Weighted clusters for the spin-1 bilinear-biquadratic model on the dice lattice with the diagonals of its squares, J = (1, 1, 1), b = 0.5

Spins 1 sit on the infinite dice lattice with the diagonals of its squares. Its 2D cell has three sites (A, B1, B2), and B1(1,0) is B1 shifted by (1,0) cells. Each cell's twelve bonds form three symmetry classes:
class 1, J₁ = 1: A–B1, A–B1(1,0), A–B1(0,1), A–B2, A–B2(0,1), A–B2(−1,1) (making a connected net)
class 2, J₂ = 1: B1–B2, B1–B2(−1,0), B1–B2(−1,1) (diagonals, making a connected net)
class 3, J₃ = 1: A–A(1,0), A–A(0,1), A–A(1,−1) (diagonals, making a connected net)
H = Σ J [Sᵢ·Sⱼ + b (Sᵢ·Sⱼ)²] counts each bond once, with b = 0.5 and ħ = 1. Bound the ground-state energy per site, e.

Bounds are rounded outwards (lower ones down, upper ones up). Gaps and percentages come from the printed numbers.

Let c₁, c₂, c₃ be the means of ⟨S·S⟩ over each class and q₁, q₂, q₃ those of ⟨(S·S)²⟩ over each class. Then e = 2c₁ + c₂ + c₃ + q₁ + 0.5 q₂ + 0.5 q₃. One bond has S·S = −2, −1, 1 at total spin 0, 1, 2, with levels 0, −0.5, 1.5. Term by term, e ≥ −4 × 0.5 = −2.0000.

Any state bounds e from above. These repeat a unit along the given cell vectors, perhaps with commuting or disjoint gates on top, so that interval arithmetic can evaluate them on the infinite lattice.
optimized unit | repeated by | e ≤
twelve unentangled spins | (2,0) (0,2) | 1.5191
two 10-site and one 4-site cluster | (2,0) (2,−4) | 1.3242
two 10-site and one 4-site cluster joined by seven 3-site gates | (2,0) (2,−4) | 1.2520

For Anderson's cluster bound, spread one cell's total couplings, 6 for c₁, 3 for c₂, 3 for c₃, 3 for q₁, 1.5 for q₂ and 1.5 for q₃, over the matching terms in a cluster, to make an operator W. Averaged over its symmetry copies, ⟨W⟩ = 3e in the ground state, so e ≥ λ/3 for its lowest eigenvalue λ. The weights can be tuned, and other terms added with weights that cancel over equivalent places, since neither changes that average. These are five of 35 clusters tried with tuned weights, each the best trade-off of bound and simplicity in its size range, except IV, picked as a weaker contrast:
I, B1 with four of its six neighbours: B1, A, A(−1,0), A(0,−1), B2(−1,0)
II, A with five of its twelve neighbours: A, B1, A(−1,0), A(0,−1), B2, B2(−1,1)
III, B1 with its six neighbours and one further site: B1, A, A(−1,0), A(0,−1), B2(−1,0), B2, B2(−1,1), A(−1,−1)
IV, a class-3 bond with six of its 18 neighbours: A, A(1,0), A(−1,0), A(2,0), B1, B1(2,0), B2(1,1), B2(−1,1)
V, A with nine of its twelve neighbours: A, B1, A(−1,0), A(0,−1), B2, B2(−1,1), A(1,−1), A(−1,1), B1(1,0), B1(0,1)

The table has certified lower bounds on e, with the number of free weights in brackets. The gap is from a row's best bound to the best trial state's energy, relative to 1.4147, that state's depth below the infinite-temperature energy 8/3.
cluster | sites | bonds by class | equal weights | tuned weights | added pair terms | added four-site terms | gap | seconds
I | 5 | 5+1+3 | 0.0053 | 0.2324 (6) | none free | 0.2422 (7) | 71% | 0.1
II | 6 | 7+2+3 | −0.0274 | 0.3333 (8) | none free | 0.3333 (14) | 65% | 0.3
III | 8 | 10+3+5 | 0.4262 | 0.6497 (16) | 0.6531 (22) | 0.6675 (67) | 41% | 4
IV | 8 | 8+2+3 | −0.1058 | 0.0034 (4) | none free | none free | 88% | 0.5
V | 10 | 13+4+7 | 0.4577 | 0.7101 (20) | 0.7369 (32) | not run | 36% | 24
On V, tuned weights close 32% of the gap from 0.4577 and added pair terms 3.4%. The 6 sites of II beat the 8 of IV by 0.3299.

Number the sites of II from 1 to 6. Each row's terms share its weight evenly.
for | terms | equal weight | mean in a ground state of that W | tuned weight
c₁ | 1–2 | 6/7 | 0.561 | 1.9937
c₁ | 1–5, 1–6 | 12/7 | −0.472 | 0.9257
c₁ | 2–3, 2–4 | 12/7 | −0.390 | 3.0703
c₁ | 3–6, 4–5 | 12/7 | −0.843 | 0.0103
c₂ | 2–5, 2–6 | 3 | −0.890 | 3
c₃ | 1–3, 1–4 | 2 | −0.808 | 2.1236
c₃ | 3–4 | 1 | −0.607 | 0.8764
q₁ | 1–2 | 3/7 | 1.310 | 0.9935
q₁ | 1–5, 1–6 | 6/7 | 1.288 | −0.059
q₁ | 2–3, 2–4 | 6/7 | 1.213 | 2.0565
q₁ | 3–6, 4–5 | 6/7 | 1.183 | 0.009
q₂ | 2–5, 2–6 | 1.5 | 1.174 | 1.5
q₃ | 1–3, 1–4 | 1 | 1.086 | 1.2748
q₃ | 3–4 | 0.5 | 1.378 | 0.2252
Equal weights let c₁ be −0.843 on 3–6 but 0.561 on the equivalent 1–2. Tuning gives these two terms the weights 0.0052 and 2.0, and both means become −0.003 in a mixture of the tuned W's lowest states. For total Sᶻ = 0, 1, 2, 3, 4, W's lowest levels are 0.9999, 0.9999, 0.9999, 0.9999, 5.0283, and no other sector goes below the least of them. With these rounded weights, interval Cholesky factorization proves W ≥ 0.9998, so e ≥ 0.3332. The table's 0.3333 comes from a separate certificate, with the weights tuned to seven decimals.

The best lower bound is the table's entry for V with added pair terms, whose certificate isn't printed. So 0.7369 ≤ e ≤ 1.2520, which is 0.2671 to 0.7822 below the unentangled state's 1.5191.
uncertified mean | optimum of cluster V | best trial state | difference × coefficient in e
c₁ | −0.2584 | −0.2655 | −0.0142
c₂ | −0.8855 | −0.7902 | 0.0953
c₃ | −0.5079 | −0.3023 | 0.2056
q₁ | 1.2947 | 1.3222 | 0.0275
q₂ | 1.3947 | 1.6626 | 0.1340
q₃ | 1.3101 | 1.4436 | 0.0668
The last column adds up to 0.5150, which differs from cluster V's gap of 0.5151 owing to rounding.

Retuning cluster III, without added terms, at other values of b gives these bounds, beside some of its uncertified means:
b | e ≥ | q₁ | q₂ | q₃
−0.1 | −2.9409 | 1.53 | 2.25 | 2.16
0.1 | −1.6311 | 1.35 | 2.08 | 1.41
0.3 | −0.4450 | 1.36 | 1.66 | 1.32
0.7 | 1.6600 | 1.25 | 1.23 | 1.20
0.9 | 2.6346 | 1.24 | 1.16 | 1.18
1.3 | 4.5352 | 1.23 | 1.10 | 1.14
Used as a trial state at another b, the original ground state has energy e + (2q₁ + q₂ + q₃)(b − 0.5), which can't be below that row's bound. Since e ≤ 1.2520, b = 1.3 gives 2q₁ + q₂ + q₃ ≥ (4.5352 − 1.2520)/0.8 ≥ 4.104 and b = −0.1 gives 2q₁ + q₂ + q₃ ≤ (−2.9409 − 1.2520)/(−0.6) ≤ 6.989.